A sum of squares for two coupled anharmonic coordinates

(a) A particle in two dimensions has H = −∇² + V with V = x²y² + 9y⁴ + x²/4 (ħ²/2m = 1). E₀ is its lowest energy. Enclose E₀ between a sum of squares and a Gaussian.
(b) As in (a), with V = x²y² + 9y⁴ + x²/2.
(c) As in (a), with V = x²y² + 9y⁴ + x².

Bounds are rounded outwards (lower ones down, upper ones up). Gaps and percentages come from the rounded numbers as printed.

(a) For any real vector field W, H = ΣAᵢ†Aᵢ + U with Aᵢ = ∂ᵢ + Wᵢ and U = V + div W − |W|². So E₀ ≥ min U.

W = (x/2, y/2) has div W = 1 and |W|² = x²/4 + y²/4, so
  U = x²y² + 9y⁴ − y²/4 + 1
    = 9(y² − 1/72)² + x²y² + 575/576
and E₀ ≥ 575/576 > 0.998.

W = (x/2, 2y) has div W = 5/2 and |W|² = x²/4 + 4y², so
  U = x²y² + 9y⁴ − 4y² + 5/2
    = 9(y² − 2/9)² + x²y² + 37/18
and E₀ ≥ 37/18 > 2.055.

Upper bound. Let ψ² be Gaussian with variances (α, β) and mean 0, so that its kinetic energy is 1/(4α) + 1/(4β). Here ⟨V⟩ = αβ + 27β² + α/4. With α = 2/3 and β = 1/6, E₀ ≤ (3/8 + 3/2) + (1/9 + 3/4 + 1/6) = 209/72 < 2.903.

So 2.055 ≤ E₀ ≤ 2.903, a gap of 30% of the zero-point energy. Numerically (uncertified) E₀ ≈ 2.8513. On the same scale the lower bounds 0.998 and 2.055 miss it by 65% and 28%, and the upper by 1.8%.

(b) W = (2x/3, 2y/3) has div W = 4/3 and |W|² = 4x²/9 + 4y²/9, so
  U = x²y² + 9y⁴ + x²/18 − 4y²/9 + 4/3
    = 9(y² − 2/81)² + x²y² + x²/18 + 968/729
and E₀ ≥ 968/729 > 1.32.

W = (2x/3, 2y) has div W = 8/3 and |W|² = 4x²/9 + 4y², so
  U = x²y² + 9y⁴ + x²/18 − 4y² + 8/3
    = 9(y² − 2/9)² + x²y² + x²/18 + 20/9
and E₀ ≥ 20/9 > 2.22.

Upper bound. Here ⟨V⟩ = αβ + 27β² + α/2. With α = 2/3 and β = 1/6, E₀ ≤ (3/8 + 3/2) + (1/9 + 3/4 + 1/3) = 221/72 < 3.07.

So 2.22 ≤ E₀ ≤ 3.07, a gap of 28% of the zero-point energy. Numerically (uncertified) E₀ ≈ 3.023. On the same scale the lower bounds 1.32 and 2.22 miss it by 56% and 27%, and the upper by 1.6%.

(c) W = (x, y) has div W = 2 and |W|² = x² + y², so
  U = x²y² + 9y⁴ − y² + 2
    = 9(y² − 1/18)² + x²y² + 71/36
and E₀ ≥ 71/36 > 1.972.

W = (x, 2y) has div W = 3 and |W|² = x² + 4y², so
  U = x²y² + 9y⁴ − 4y² + 3
    = 9(y² − 2/9)² + x²y² + 23/9
and E₀ ≥ 23/9 > 2.555.

Upper bound. Here ⟨V⟩ = αβ + 27β² + α. With α = 1/2 and β = 1/6, E₀ ≤ (1/2 + 3/2) + (1/12 + 3/4 + 1/2) = 10/3 < 3.334.

So 2.555 ≤ E₀ ≤ 3.334, a gap of 24% of the zero-point energy. Numerically (uncertified) E₀ ≈ 3.2872. On the same scale the lower bounds 1.972 and 2.555 miss it by 40% and 22%, and the upper by 1.4%.